Is the CCSD density matrix that of any state? Diazirine (CH₂N₂) with N1–N2 at 1.6 Å, (10e, 9o)

The model geometry is C2v, with these bond lengths in Å: each C–N 1.46; N1–N2 1.22; each C–H 1.09. Angle: H1–C–N1 118°. Dihedral: H1–C–N1–N2 about −104°. From there N1–N2 is set to 1.6 Å, with the other exactly given coordinates fixed. H is the Coulomb Hamiltonian of 10 electrons in the 9 natural orbitals of a ¹A₁ CASSCF/def2-SVP solution, with 6 inner orbitals (4 a₁, 1 b₁, 1 b₂) kept full. This finite model is defined by its integrals in double precision, and its lower bounds say nothing about the continuum.

Orbitals (C2v labels; main atomic weights):
1 (b₁): mainly s; N 2s 83%, N 2p 14%
2 (a₁): σ(C–N); N 2p 60%, C 2p 28%
3 (b₁): σ(C–N); N 2p 56%, C 2p 42%
4 (a₁): σ(N1–N2); N 2p 98%
5 (b₂): mixed; N 2p 95%
6 (a₂): mixed; N 2p 100%
7 (b₁): σ*(N1–N2); N 2p 89%
8 (b₁): σ*(C–N, N–N); C 2p 46%, N 2p 38%
9 (a₁): σ*(C–N); C 2p 31%, N 2p 30%, C 2s 25%

The determinant Φ with occupations |222220000⟩ lies at −147.5697 hartree. E is H's lowest singlet eigenvalue, in millihartree (mEh) from there, and −E will be called the correlation energy. Which positivity conditions do the CCSD moments break, and does that take the CCSD energy below E?

Energy bounds are rounded outwards (lower ones down, upper ones up), and the Hartree–Fock, MP2, CCSD and CCSD(T) energies towards E. The bounds' gaps, and the percentages that follow, come from the printed numbers.

⟨H⟩ is linear in the one- and two-electron density matrices (the moments), so its minimum under conditions that every state obeys is a lower bound, here certified in interval arithmetic. The minimizing moments are called the optimum. With annihilators a, occupations n = a†a and their total N, ⟨B†B⟩ ≥ 0 for any linear combination B of monomials aa (D), a†a† (Q) or a†a (G). For aaa (T1) or a†aa (T2), the three-electron terms cancel in ⟨B†B + BB†⟩ ≥ 0. The moments are spin-invariant, and obey the sum rules ⟨X(N − 10)⟩ = ⟨XS_z⟩ = 0 for X = 1 or a†a.

Full CI (1,402 ¹A₁ functions) gives a state Ψ with the leading weights |222220000⟩ 0.819, |222202000⟩ 0.085, |222111100⟩ 0.026, |222020200⟩ 0.016, |211220011⟩ 0.0067, |220220020⟩ 0.0058. Ψ proves E ≤ −234.82 and is numerically exact, so a lower bound's gap to that is its own slack. MP2, CCSD (iterated from the CISD amplitudes) and CCSD(T) are floating-point values for the same H, on the restricted Hartree–Fock solution that Φ relaxes to. Its HOMO–LUMO gap is 0.47 hartree. In mEh from Φ, it lies at −1.00, MP2 at −235.46, CCSD at −227.88 and CCSD(T) at −229.19.

The CCSD moments are symmetrized matrix elements between its left (Λ) and right states. They obey the sum rules and give its energy, but since the two states differ, squares need not be positive. Like the optima, they are uncertified. In this selection, n with no arrow counts both spins, and S is an orbital's spin.
rounded mean of | Ψ | CCSD | DQG+T1+T2 | DQG
n₁ | 1.991 | 1.992 | 1.991 | 1.981
n₂ | 1.972 | 1.974 | 1.971 | 1.965
n₃ | 1.961 | 1.963 | 1.959 | 1.945
n₄ | 1.913 | 1.924 | 1.908 | 1.898
n₅ | 1.772 | 1.785 | 1.773 | 1.757
n₆ | 0.234 | 0.220 | 0.233 | 0.269
n₇ | 0.092 | 0.081 | 0.097 | 0.103
n₈ | 0.037 | 0.035 | 0.039 | 0.048
n₉ | 0.029 | 0.027 | 0.030 | 0.035
a†₆↑a†₆↓a₅↓a₅↑ | −0.285 | −0.283 | −0.283 | −0.299
a†₇↑a†₇↓a₄↓a₄↑ | −0.142 | −0.137 | −0.147 | −0.157
a†₈↑a†₈↓a₃↓a₃↑ | −0.082 | −0.080 | −0.083 | −0.113
S₄·S₇ | −0.018 | −0.015 | −0.017 | −0.022
S₅·S₆ | −0.016 | −0.012 | −0.015 | −0.009

An eigenvalue is the least value of a condition's mean square over B with coefficients of norm 1. For the CCSD moments:
condition | eigenvalue | its operator B
D | −0.0011 | 0.80 a₇↓a₇↑ − 0.54 a₆↓a₆↑ − 0.16 a₅↓a₅↑ − 0.11 a₈↓a₇↑ + 0.11 a₈↑a₇↓ + …
Q | −0.0013 | 0.78 a†₅↑a†₅↓ − 0.57 a†₄↑a†₄↓ + 0.23 a†₆↑a†₆↓ + …
G | −0.0012 | 0.48 a†₄↑a₇↑ + 0.48 a†₄↓a₇↓ − 0.39 a†₅↑a₆↑ − 0.39 a†₅↓a₆↓ + 0.23 a†₂↑a₈↑ + …
T1 | −0.0010 | 0.77 a₆↓a₆↑a₁↑ − 0.56 a₇↓a₇↑a₁↑ + 0.24 a₅↓a₅↑a₁↑ + …
T2 | −0.0034 | 0.47 n₆↓a₅↑ + 0.45 n₆↑a₅↑ − 0.41 a†₅↓a₆↓a₆↑ − 0.33 n₅↓a₅↑ + 0.27 a†₇↑a₆↑a₄↑ + …

CCSD violates D, for example on orbitals 4 [σ(N1–N2)], 5, 6 [mixed] and 7 [σ*(N1–N2)]. Take B₁ = a₅↓a₄↑, B₂ = a₅↑a₄↓ and B₃ = a₇↓a₆↑.
rounded mean of | Ψ | CCSD
B₁†B₁ = n₄↑n₅↓ | 0.8616 | 0.8660
B₂†B₂ = n₄↓n₅↑ | 0.8616 | 0.8660
B₃†B₃ = n₆↑n₇↓ | 0.0197 | 0.0116
B₁†B₂ = a†₄↑a†₅↓a₅↑a₄↓ | −0.0097 | −0.0106
B₁†B₃ = a†₄↑a†₅↓a₇↓a₆↑ | −0.0512 | −0.0549
B₂†B₃ = a†₄↓a†₅↑a₇↓a₆↑ | 0.0963 | 0.0874
For B = B₁ − 2B₂ + 18B₃, the last column gives ⟨B†B⟩ = 0.8660 + 4×0.8660 + 324×0.0116 + 4×0.0106 − 36×0.0549 − 72×0.0874 = −0.1384, against 1.9528 in Ψ.

CCSD violates Q, for example on orbitals 5, 6 [mixed]. Take B₁ = a†₆↑a†₆↓ and B₂ = a†₅↑a†₅↓.
rounded mean of | Ψ | CCSD
B₁†B₁ = (1−n₆↑)(1−n₆↓) = 1 − n₆↑ − n₆↓ + n₆↑n₆↓ | 0.8654 | 0.8732
B₂†B₂ = (1−n₅↑)(1−n₅↓) = 1 − n₅↑ − n₅↓ + n₅↑n₅↓ | 0.0965 | 0.0908
B₁†B₂ = a₆↓a₆↑a†₅↑a†₅↓ = a†₅↑a†₅↓a₆↓a₆↑ | −0.2853 | −0.2829
In the last column the cross term's size exceeds the Cauchy–Schwarz limit √(0.8732×0.0908) = 0.2816. For B = B₁ + 3B₂, ⟨B†B⟩ = 0.8732 + 9×0.0908 − 6×0.2829 = −0.0070, against 0.0221 in Ψ.

CCSD violates G, for example on orbitals 4 [σ(N1–N2)], 5, 6 [mixed] and 7 [σ*(N1–N2)]. Take B₁ = a†₆↑a₄↓, B₂ = a†₇↑a₅↓ and B₃ = a†₄↑a₆↓.
rounded mean of | Ψ | CCSD
B₁†B₁ = n₄↓(1−n₆↑) = n₄↓ − n₄↓n₆↑ | 0.8570 | 0.8608
B₂†B₂ = n₅↓(1−n₇↑) = n₅↓ − n₅↓n₇↑ | 0.8571 | 0.8607
B₃†B₃ = (1−n₄↑)n₆↓ = n₆↓ − n₄↑n₆↓ | 0.0175 | 0.0089
B₁†B₂ = a†₄↓a₆↑a†₇↑a₅↓ = −a†₄↓a†₇↑a₆↑a₅↓ | 0.0039 | 0.0037
B₁†B₃ = a†₄↓a₆↑a†₄↑a₆↓ = −a†₄↑a†₄↓a₆↓a₆↑ | 0.0243 | 0.0217
B₂†B₃ = a†₅↓a₇↑a†₄↑a₆↓ = a†₄↑a†₅↓a₇↑a₆↓ | 0.0963 | 0.0874
For B = B₁ + 3B₂ − 28B₃, the last column gives ⟨B†B⟩ = 0.8608 + 9×0.8607 + 784×0.0089 + 6×0.0037 − 56×0.0217 − 168×0.0874 = −0.2915, against 4.7751 in Ψ.

CCSD violates T1, for example on orbitals 1 [mainly s], 4 [σ(N1–N2)], 5, 6 [mixed] and 7 [σ*(N1–N2)]. Take B₁ = a₄↓a₄↑a₁↑, B₂ = a₅↓a₅↑a₁↑, B₃ = a₆↓a₆↑a₁↑ and B₄ = a₇↓a₇↑a₁↑ (braces are anticommutators).
rounded mean of | Ψ | CCSD
{B₁†, B₁} = n₁↑n₄↑n₄↓ + (1−n₁↑)(1−n₄↑)(1−n₄↓) = 1 − n₁↑ − n₄↑ − n₄↓ + n₁↑n₄↑ + n₁↑n₄↓ + n₄↑n₄↓ | 0.93354 | 0.94004
{B₂†, B₂} = n₁↑n₅↑n₅↓ + (1−n₁↑)(1−n₅↑)(1−n₅↓) | 0.86450 | 0.87181
{B₃†, B₃} = n₁↑n₆↑n₆↓ + (1−n₁↑)(1−n₆↑)(1−n₆↓) | 0.09839 | 0.09280
{B₄†, B₄} = n₁↑n₇↑n₇↓ + (1−n₁↑)(1−n₇↑)(1−n₇↓) | 0.02673 | 0.02270
{B₁†, B₂} = [n₁↑ + (1−n₁↑)]a†₄↑a†₄↓a₅↓a₅↑ = a†₄↑a†₄↓a₅↓a₅↑ | 0.00973 | 0.00950
{B₁†, B₃} = [n₁↑ + (1−n₁↑)]a†₄↑a†₄↓a₆↓a₆↑ = a†₄↑a†₄↓a₆↓a₆↑ | −0.02426 | −0.02167
{B₁†, B₄} = [n₁↑ + (1−n₁↑)]a†₄↑a†₄↓a₇↓a₇↑ = a†₄↑a†₄↓a₇↓a₇↑ | −0.14245 | −0.13740
{B₂†, B₃} = [n₁↑ + (1−n₁↑)]a†₅↑a†₅↓a₆↓a₆↑ = a†₅↑a†₅↓a₆↓a₆↑ | −0.28528 | −0.28286
{B₂†, B₄} = [n₁↑ + (1−n₁↑)]a†₅↑a†₅↓a₇↓a₇↑ = a†₅↑a†₅↓a₇↓a₇↑ | −0.01771 | −0.01666
{B₃†, B₄} = [n₁↑ + (1−n₁↑)]a†₆↑a†₆↓a₇↓a₇↑ = a†₆↑a†₆↓a₇↓a₇↑ | 0.00995 | 0.01029
For B = B₁ − 3B₂ − 10B₃ + 7B₄, the last column gives ⟨B†B + BB†⟩ = 0.94004 + 9×0.87181 + 100×0.09280 + 49×0.02270 − 6×0.00950 + 20×0.02167 − 14×0.13740 − 60×0.28286 + 42×0.01666 − 140×0.01029 = −0.08105, against 0.52935 in Ψ.

CCSD violates T2, for example on orbitals 1 [mainly s], 4 [σ(N1–N2)], 5, 6 [mixed] and 7 [σ*(N1–N2)]. Take B₁ = a†₆↓a₄↑a₁↑, B₂ = a†₁↓a₇↑a₅↑, B₃ = a†₅↓a₇↑a₁↑ and B₄ = a†₄↓a₆↑a₁↑, with {B₁†, B₂} = {B₂†, B₄} = 0.
rounded mean of | Ψ | CCSD
{B₁†, B₁} = n₁↑n₄↑(1−n₆↓) + (1−n₁↑)(1−n₄↑)n₆↓ = n₆↓ + n₁↑n₄↑ − n₁↑n₆↓ − n₄↑n₆↓ | 0.85533 | 0.85888
{B₂†, B₂} = (1−n₁↓)n₅↑n₇↑ + n₁↓(1−n₅↑)(1−n₇↑) | 0.10233 | 0.10394
{B₃†, B₃} = n₁↑(1−n₅↓)n₇↑ + (1−n₁↑)n₅↓(1−n₇↑) | 0.01946 | 0.01114
{B₄†, B₄} = n₁↑(1−n₄↓)n₆↑ + (1−n₁↑)n₄↓(1−n₆↑) | 0.01886 | 0.01055
{B₁†, B₃} = [n₁↑ + (1−n₁↑)]a†₄↑a†₅↓a₇↑a₆↓ = a†₄↑a†₅↓a₇↑a₆↓ | 0.09627 | 0.08738
{B₁†, B₄} = −[n₁↑ + (1−n₁↑)]a†₄↑a†₄↓a₆↓a₆↑ = −a†₄↑a†₄↓a₆↓a₆↑ | 0.02426 | 0.02167
{B₂†, B₃} = −[n₇↑ + (1−n₇↑)]a†₅↑a†₅↓a₁↓a₁↑ = −a†₅↑a†₅↓a₁↓a₁↑ | −0.01495 | −0.01477
{B₃†, B₄} = −[n₁↑ + (1−n₁↑)]a†₄↓a†₇↑a₆↑a₅↓ = −a†₄↓a†₇↑a₆↑a₅↓ | 0.00392 | 0.00370
For B = 2B₁ − 3B₂ − 20B₃ + 3B₄, the last column gives ⟨B†B + BB†⟩ = 4×0.85888 + 9×0.10394 + 400×0.01114 + 9×0.01055 − 80×0.08738 + 12×0.02167 − 120×0.01477 − 120×0.00370 = −0.02483, against 2.62115 in Ψ.

The lower bounds L are:
conditions | L | gap over −E | seconds
DQ | −1913.97 | 715% | 0.1
DQG | −262.68 | 12% | 0.2
DQG+T1 | −248.93 | 6.0% | 0.6
DQG+T1+T2 | −237.04 | 0.95% | 4.1
Each comes with an identity ⟨H⟩ − L = a sum of squares, which holds for any moments that obey the sum rules. Split by condition, the certificates found give, in mEh:
certificate | moments | D | Q | G | T1 | T2 | rounding | ⟨H⟩ − L
DQ | Ψ | 177.08 | 1502.05 | – | – | – | 0.02 | 1679.15
DQ | CCSD | 177.83 | 1508.25 | – | – | – | 0.01 | 1686.09
DQG | Ψ | 2.02 | 4.36 | 21.47 | – | – | 0.01 | 27.86
DQG | CCSD | 1.83 | 4.31 | 28.65 | – | – | 0.01 | 34.80
DQG+T1 | Ψ | 0.19 | 1.91 | 6.14 | 5.86 | – | 0.01 | 14.11
DQG+T1 | CCSD | 0.14 | 0.75 | 15.14 | 5.02 | – | 0.00 | 21.05
DQG+T1+T2 | Ψ | 0.00 | 0.02 | 0.70 | 0.00 | 1.48 | 0.02 | 2.22
DQG+T1+T2 | CCSD | 0.00 | 0.01 | 3.85 | 0.00 | 5.30 | 0.00 | 9.16

CCSD is at least 6.94 mEh above E (about 3.0% of −E), although no state has its moments. CCSD(T) is at least 5.63 mEh above E (about 2.4% of −E). MP2 lies within the last pair of printed bounds, which do not say on which side of E it is.